Exactly solvable pieces for the spin-1 Heisenberg model on a four-coordinated tetragonal net, J = (1, 2/3)

Spins 1 sit on an infinite four-coordinated tetragonal net. Its 3D cell has four sites (A1 to A4), and A4(0,0,−1) is A4 shifted by (0,0,−1) cells. Each cell's eight bonds form two symmetry classes:
class 1, J₁ = 1: A1–A2, A1–A3, A2–A4(0,0,−1), A3–A4 (making chains)
class 2, J₂ = 2/3: A1–A4(1,0,0), A1–A4(1,0,−1), A2–A3(0,1,0), A2–A3(0,1,−1) (making chains)
H = Σ J Sᵢ·Sⱼ counts each bond once, with ħ = 1. Bound the ground-state energy per site, e.

Decimal bounds are rounded outwards (lower ones down, upper ones up). Gaps and percentages come from the printed numbers.

Let cₖ be the mean of ⟨S·S⟩ over class k. The classes have 1 and 1 bonds per site, so e = c₁ + (2/3)c₂. An operator inequality on a small piece, averaged over its symmetry copies, constrains c₁ and c₂ in any state. Minimizing e under such constraints gives a lower bound. A piece's sites are numbered as listed, and a sum of spins shares its letter with its quantum number.

Single bonds allow −2 ≤ c₁, c₂ ≤ 1, so e ≥ −10/3, with the optimum c = (−2, −2).

Stars.
(a) On the three-arm star {A1, A2, A3, A4(1,0,0)}, K = S₂+S₃+S₄ and T = S₁+K give S₁·K = (1/2)T(T+1) − (1/2)K(K+1) − 1, with minimum −4 at (K, T) = (3, 2) (next −3 at (2, 1), then −2 at (1, 0)). Its bonds 1–2, 1–3 (class 1) and 1–4 (class 2) give 2c₁ + c₂ ≥ −4, which the last optimum's −6 violates.
(b) On the four-arm star {A1, A2, A3, A4(1,0,0), A4(1,0,−1)}, K = S₂+S₃+S₄+S₅ and T = S₁+K give S₁·K = (1/2)T(T+1) − (1/2)K(K+1) − 1, with minimum −5 at (K, T) = (4, 3) (next −4 at (3, 2), then −3 at (2, 1)). Its bonds 1–2, 1–3 (class 1) and 1–4, 1–5 (class 2) give 2c₁ + 2c₂ ≥ −5, which the last optimum's −8 violates.
By (a) and (b), e = (1/3)(2c₁ + c₂) + (1/6)(2c₁ + 2c₂) ≥ −4/3 − 5/6 = −13/6, now at c = (−3/2, −1).

Trial states give upper bounds.
Put A2 and A3 down and A1 and A4 up, reversing with each step along the first or second axis. Then 4 of 4 and 4 of 4 bonds are antiparallel, so c = (−1, −1) and e ≤ −5/3 < −1.6666.
On each antiparallel bond, with i up and j down, now apply exp(−2iθ SˣᵢSʸⱼ), and write s = sin θ, u = cos θ. These gates commute, and a partner of spin S shortens a site's mean spin by u^(2S). Summing 2S over a site's partners gives m = 8. With g = uᵐ⁻¹, a gated bond's ⟨S·S⟩ is multiplied by gᵢgⱼ + s(gᵢ + gⱼ):
  c₁ = −u¹⁴ − 2su⁷
  c₂ = −u¹⁴ − 2su⁷
At s = 0.13, c ≈ (−1.13247, −1.13247) and e ≤ −1.8874.

Each row keeps the pieces above it, except in the last column. Gaps run from the exact fractions above to the −1.8874 of the gated state, relative to its magnitude.
pieces added | inequalities kept for these pieces (the strongest for each left side) | e ≥ | gap | e ≥ from these and single bonds
single bonds | 4 | −3.3334 | 77% | −3.3334
stars | 5 | −2.1667 | 15% | −2.1667
Of the inequalities kept in all rows together, three aren't printed above, as no bound in the table needs them.

So −2.1667 ≤ e ≤ −1.8874. The gated state leaves slack 0.6026 in (a) and 0.4701 in (b). Multiplied by 1/3 and 1/6, that is 72% and 28% of the gap of 0.2793. With e ≤ −1.8874, the inequalities above force c₁ ≤ −0.662; −1.838 ≤ c₂ ≤ 0.169.

Varying J₂ alone also uses:
  2c₁ ≥ −3, from equal weights on the two-arm star {A1, A2, A3}
  c₁ + 2c₂ ≥ −4, from equal weights on the three-arm star {A1, A2, A4(1,0,0), A4(1,0,−1)}
The bound is then a broken line:
J₂ | optimal c | e ≥
0 to 1 | (−3/2, −1) | −3/2 − J₂
1 to 2 | (−1, −3/2) | −1 − (3/2)J₂